Extinction rate of a population with splitting, coalescence and death by isolation

Each site of an infinite chain is empty (0) or holds a particle (1). Strings of adjacent sites change as follows:
1 → 0 at rate 1
010 → 101 at rate 1.5
11 → 10 and 11 → 01 at rate 0.5 each
010 → 000 at rate 1.5
Bound the gap α above the empty state: the supremum of the rates at which the mean particle number decays exponentially from every finite start.

Bounds are rounded outwards (lower ones down, upper ones up). Percentages come from the printed bounds.

Let [w] count the occurrences of a pattern w, with * for any site, and let a prime denote the expected rate of change. Empty sites can be eliminated, as in [10] = [1] − [11]. Then
[1]′ = −[1] − [11]
[11]′ = −3[11] + 3[1*1] − 4[111] − 1.5[1*11] − 1.5[11*1] + 3[1111]
[1*1]′ = 1.5[1] − 3[11] − 8[1*1] + 6.5[111] + 3[1**1] + [1*11] + [11*1] − 6[1111] − 1.5[1**11] + 1.5[1*111] − 1.5[11**1] + 1.5[111*1]
[111]′ = −5[111] + 1.5[1*11] + 1.5[11*1] − 4[1111] − 3[11*11] + 3[11111]

Lower bounds. These equations need not close. It is enough to find a combination F, at least a multiple of the particle number, with F′ ≤ −γF in every finite configuration; then α ≥ γ.
- F = [1] has F′ = −[1] − [11]. On the configurations 1, 11, 101, 111, 1001, 1011, 1101, 1111, −F′/F is 1.00, 1.50, 1.00, 1.67, 1.00, 1.33, 1.33, 1.75. In general −F′ − F = [11] ≥ 0, so α ≥ 1.
- F = 20[1] − 5[11] − 2[1*1] + [111] = 14[1] + 4[01] + 2[001] + [011] has F′ = −23[1] + [11] + [1*1] + 2[111] − 6[1**1] + 7[1*11] + 7[11*1] − 7[1111] + 3[1**11] − 3[1*111] + 3[11**1] − 3[11*11] − 3[111*1] + 3[11111]. On the configurations 1, 11, 101, 111, 1001, 1011, 1101, 1111, −F′/F is 1.15, 1.29, 1.18, 1.31, 1.30, 1.25, 1.25, 1.30. In general −F′ − 1.15F = 1.05[11] + 0.85[111] + 0.7[0011] + [0101] + [0111] + 3[1001] + 0.3[1010] + 3[00011] + 3[01001] + 3[01011] ≥ 0, so α ≥ 1.15.

Upper bounds. Ending the process once its particles span more than 3 sites only speeds the decay. The shapes 1, 11, 101, 111 then have the generator G = [[−4,0,1.5,0], [3,−3,0,0], [5,0,−8,0], [0,3,2,−5]]. The vector f = (9, 66, 8, 90) has −Gf = (24, 171, 19, 236) ≤ 2.67f, so α ≤ 2.67. Widths 2, 4, 6, 9, 12 with f optimized give 3.00, 1.64, 1.301, 1.227, 1.2177 (the last in 3 s).

An F with F′ ≥ −γF likewise gives α ≤ γ. Linear programs over the patterns up to each length, verified in integers, give:
length | α ≥ | α ≤ | seconds
1 | 1.00 | 2.00 | 0.2
2 | 1.00 | 1.56 | 0.2
3 | 1.166 | 1.33 | 0.2
4 | 1.192 | 1.267 | 0.2
5 | 1.2125 | 1.240 | 0.3
6 | 1.2156 | 1.228 | 0.7
8 | 1.2162 | 1.2190 | 14

So 1.2162 ≤ α ≤ 1.2177, a width of 0.12% of the upper bound. Counts of single sites reach 82% of the upper bound.